First hole band in a continuum model of twisted bilayer WSe₂ at 3°, with a 2 meV bias

Take a moiré period of 6.3 nm and a mass of 0.43 mₑ, rounded so that a wave p = (h, j), in reciprocal vectors 60° apart, costs 118|p|² = 118(h² + hj + j²) meV. Summing over g = (1, 0), (−1, 1), (0, −1), and with illustrative couplings, one valley's holes see −30 Σ cos(g·r + 145°) + 1 in layer 1 and −30 Σ cos(g·r − 145°) − 1 in layer 2. Tunnelling out of layer 2 multiplies by −18 Σ exp(iq·r), over q = (−1/3, −1/3), (2/3, −1/3), (−1/3, 2/3). Bloch vector k has p = k + G + K in layer 1 and k + G − K in layer 2, with K = (1/3, 1/3). G is any reciprocal vector. With bands E₁(k) ≤ E₂(k) ≤ …, bound the first one's width W and the gap Δ = min E₂ − max E₁, and test whether the band is topological.

Bounds not marked as approximate are rounded outwards (lower ones down, upper ones up), scaled squared distances up and margins down. Percentages and bounds on W and Δ come from the printed numbers.

The potential is at least −82.6 and the tunnelling at most 54 in norm, so H ≥ 118|p|² − 136.6. Using that on the waves beyond a cutoff, in the Schur complement, gives a lower matrix to set against Ritz's. At Γ and ±K, combine each wave with its turns by 120°, which takes (1, 0) to (−1, 1), and by 240°, weighted by 1, ωᵐ and ω²ᵐ, with ω = exp(2πi/3). H conserves this rotation index m, and the waves with |p|² ≤ 1/3 give these small matrices:

k | m | layer: diagonal entry | size of coupling | lowest level ≤ | with more waves
Γ | 0 | 1: 118/3 + 1 − 30 cos 145° ≈ 64.91; 2: 118/3 − 1 − 30 cos 145° ≈ 62.91 | 36 | 27.9 | [25.5, 25.6]
Γ | 1 | 1: 118/3 + 1 − 30 cos 265° ≈ 42.95; 2: 118/3 − 1 − 30 cos 265° ≈ 40.95 | 18 | 24.0 | [18.8, 18.9]
Γ | 2 | 1: 118/3 + 1 − 30 cos 25° ≈ 13.14; 2: 118/3 − 1 − 30 cos 25° ≈ 11.14 | 18 | −5.8 | [−8.4, −8.3]
K | 0 | 1: 118/3 + 1 − 30 cos 145° ≈ 64.91; 2: −1 | 18√3 | −13.4 | [−21.2, −21.1]
K | 1 | 1: 118/3 + 1 − 30 cos 25° ≈ 13.14 | – | 13.2 | [2.1, 2.2]
K | 2 | 1: 118/3 + 1 − 30 cos 265° ≈ 42.95 | – | 43.0 | [32.8, 32.9]
−K | 0 | 1: 1; 2: 118/3 − 1 − 30 cos 145° ≈ 62.91 | 18√3 | −11.9 | [−19.6, −19.5]
−K | 1 | 2: 118/3 − 1 − 30 cos 25° ≈ 11.14 | – | 11.2 | [0.3, 0.4]
−K | 2 | 2: 118/3 − 1 − 30 cos 265° ≈ 40.95 | – | 41.0 | [31.2, 31.3]

In the whole zone |k| ≤ 1/√3, and one lower matrix serves for all levels below 15 if the omitted waves lie higher:

waves | omitted waves at least | upper − lower for E₁ and E₂ at the corners
24 | 118(√(13/3) − 1/√3)² − 136.6 ≈ 130 | up to about 1.4
42 | 118(√(19/3) − 1/√3)² − 136.6 ≈ 307 | up to about 0.039
72 | 118(√(31/3) − 1/√3)² − 136.6 ≈ 684 | up to about 0.00011

The rotations and a mirror with complex conjugation leave 1/6 of the zone, a triangle with corners Γ = (0, 0), K′ = (2/3, −1/3) and K = (1/3, 1/3) (K′ is equivalent to −K). Cut it into cells, and let μ ≤ E₁ be the lower matrix's least eigenvalue. For any point c, μ − 118|k − c|² is concave in k, so its least value at the corners bounds the whole cell. With rounded entries, four triangles give E₁ ≥ −25.7:

corners | μ there | c | 118 × squared distance to c | least difference
Γ, (1/3, −1/6), (1/6, 1/6) | −8.4, −14.2, −15.2 | (0.24, 0.02) | 7.5, 3.1, 2.0 | −17.3
(1/6, 1/6), (1/3, −1/6), K | −15.2, −14.2, −21.2 | (0.33, 0.14) | 2.8, 11.0, 4.5 | −25.7
(1/3, −1/6), (1/2, 0), K | −14.2, −17.4, −21.2 | (0.33, 0.14) | 11.0, 3.0, 4.5 | −25.7
(1/3, −1/6), K′, (1/2, 0) | −14.2, −19.6, −17.4 | (0.59, −0.2) | 6.9, 1.6, 3.6 | −21.2

From above, freeze each cell's lowest state at its centre. Its energy is convex in k, so the corners prove E₁ ≤ −2.3:

corners | frozen state's energy there
Γ, (1/3, −1/6), (1/6, 1/6) | −3.1, −9.1, −10.0
(1/6, 1/6), (1/3, −1/6), K | −14.3, −2.3, −16.7
(1/3, −1/6), (1/2, 0), K | −4.4, −16.5, −14.6
(1/3, −1/6), K′, (1/2, 0) | −12.3, −17.6, −13.5

E₂ is bounded from below like E₁, after adding to the lower matrix a large multiple of the projector on the centre's lowest state, which has rank one. Conversely, E₁ ≤ −21.169 at K, E₁ ≥ −8.315 at Γ and E₂ ≤ −4.317 at about (0.512, −0.023), found by the bisection below, so Δ ≤ 3.998 and W ≥ 12.854. The slack is the distance to that, as a share of it. Now bisect the worst cell repeatedly, each half keeping its parent's bound if that is better. Here the corner values and distances aren't rounded.

triangles, at most | min E₁ ≥ | max E₁ ≤ | min E₂ ≥ | W ≤ | slack | time
4 | −25.5 | −2.3 | −10.6 | 23.2 | 80% | 0.2 s
16 | −21.19 | −8.22 | −5.04 | 12.97 | 0.90% | 0.8 s
64 | −21.184 | −8.314 | −4.319 | 12.870 | 0.12% | 2.3 s

So 12.854 ≤ W ≤ 12.870 and 3.995 ≤ Δ ≤ 3.998 meV. The band is isolated, with Δ/W ≥ 0.31, and has m = 2, 0 and 0 at Γ, K and −K. Up to sign, their sum is the Chern number modulo 3, so it isn't zero.

As the bias (half of which is added to layer 1, and half taken from the last layer) varies from its 2 meV, these are the lowest state's m and the least margin by which it lies below the next:

bias | Γ | K | −K
0 | 2, by 22 | 0, by 21 | 0, by 21
5 | 2, by 22 | 0, by 25 | 0, by 17
15 | 2, by 26 | 0, by 34 | 0, by 8.8
40 | 2, by 30 | 0, by 57 | 1, by 10
80 | 2, by 32 | 0, by 91 | 1, by 31

So bands 1 and 2 touch at −K between 15 and 40.